Extinction rate of a population with dormancy

Each site of an infinite chain is empty (0) or holds a particle (active, A, or dormant, D). Strings of adjacent sites change as follows:
A → 0 at rate 1
A → D at rate 0.5
D → A at rate 1.5
A0 → AA and 0A → AA at rate 0.25 each
AD → AA and DA → AA at rate 1.5 each
A0 → 0A and 0A → A0 at rate 1 each
Bound the gap α above the empty state: the supremum of the rates at which the mean particle number decays exponentially from every finite start.

Bounds are rounded outwards (lower ones down, upper ones up). Percentages come from the printed bounds.

Let [w] count the occurrences of a pattern w, with * for any site, and let a prime denote the expected rate of change. Empty sites can be eliminated, as in [A0] = [A] − [AA] − [AD]. Then
[A]′ = −[A] + 1.5[D] − 0.5[AA] + 1.25[AD] + 1.25[DA]
[D]′ = 0.5[A] − 1.5[D] − 1.5[AD] − 1.5[DA]
[AA]′ = 0.5[A] − 5.5[AA] + 2.75[AD] + 2.75[DA] + 2.5[A*A] − 0.5[AAA] + [AAD] + 0.5[ADA] + [DAA]
[AD]′ = 0.5[AA] − 5.5[AD] + 1.5[DD] + 1.25[A*D] − 0.25[AAD] − 1.5[ADA] + 0.25[ADD] + [DAD]
[DA]′ = 0.5[AA] − 5.5[DA] + 1.5[DD] − 1.5[ADA] + 1.25[D*A] − 0.25[DAA] + [DAD] + 0.25[DDA]
[DD]′ = 0.5[AD] + 0.5[DA] − 3[DD] − 1.5[ADD] − 1.5[DDA]

Lower bounds. These equations need not close. It is enough to find a combination F, at least a multiple of the particle number, with F′ ≤ −γF in every finite configuration; then α ≥ γ.
- F = 23[A] + 30[D] has F′ = −8[A] − 10.5[D] − 11.5[AA] − 16.25[AD] − 16.25[DA]. On the configurations A, D, AA, AD, DA, DD, −F′/F is 0.35, 0.35, 0.60, 0.66, 0.66, 0.35. In general −F′ − 0.34F = 0.18[A] + 0.3[D] + 11.5[AA] + 16.25[AD] + 16.25[DA] ≥ 0, so α ≥ 0.34.
- F = 74[A] + 100[D] − 11[AA] − 15[AD] − 19[DA] − 20[DD] = 60[A] + 80[D] + 14[0A] + 15[0D] + 3[AA] + 5[D0] has F′ = −29.5[A] − 39[D] + 6.5[AA] − 15.25[AD] + 6.75[DA] + 9[DD] − 27.5[A*A] − 18.75[A*D] + 5.5[AAA] − 7.25[AAD] + 45.5[ADA] + 26.25[ADD] − 23.75[D*A] − 6.25[DAA] − 34[DAD] + 25.25[DDA]. On the configurations A, D, AA, AD, DA, DD, −F′/F is 0.40, 0.39, 0.38, 0.53, 0.40, 0.38. In general −F′ − 0.37F = 0.4[D] + 1.6[0D] + 1.81[AA] + 8.92[AD] + 2.12[0A0] + 2.4[0DA] + 27.5[A0A] + 18.75[A0D] + 19.88[AAA] + 23.88[AAD] + 15.6[AD0] + 8.1[ADD] + 23.75[D0A] + 27.88[DAA] + 31.88[DAD] + 0.9[DDA] ≥ 0, so α ≥ 0.37.

Upper bounds. Ending the process once its particles span more than 2 sites only speeds the decay. The shapes A, D, AA, AD, DA, DD then have the generator G = [[−2,0.5,0.5,0,0,0], [1.5,−1.5,0,0,0,0], [2,0,−5.5,0.5,0.5,0], [0,1,3,−5.75,0,0.5], [0,1,3,0,−5.75,0.5], [0,0,0,1.5,1.5,−3]]. The vector f = (7, 14, 4, 6, 6, 8) has −Gf = (5, 10.5, 2, 4.5, 4.5, 6) ≤ 0.750f, so α ≤ 0.750. Widths 1, 2, 3, 5, 7 with f optimized give 0.849, 0.729, 0.621, 0.504, 0.457 (the last in 2 s).

An F with F′ ≥ −γF likewise gives α ≤ γ. Linear programs over the patterns up to each length, verified in integers, give:
length | α ≥ | α ≤ | seconds
1 | 0.348 | 0.879 | 0.2
2 | 0.393 | 0.715 | 0.2
3 | 0.414 | 0.565 | 0.3
4 | 0.421 | 0.497 | 0.8
5 | 0.424 | 0.465 | 11

So 0.424 ≤ α ≤ 0.457, a width of 7.2% of the upper bound. Counts of single sites reach 76% of the upper bound.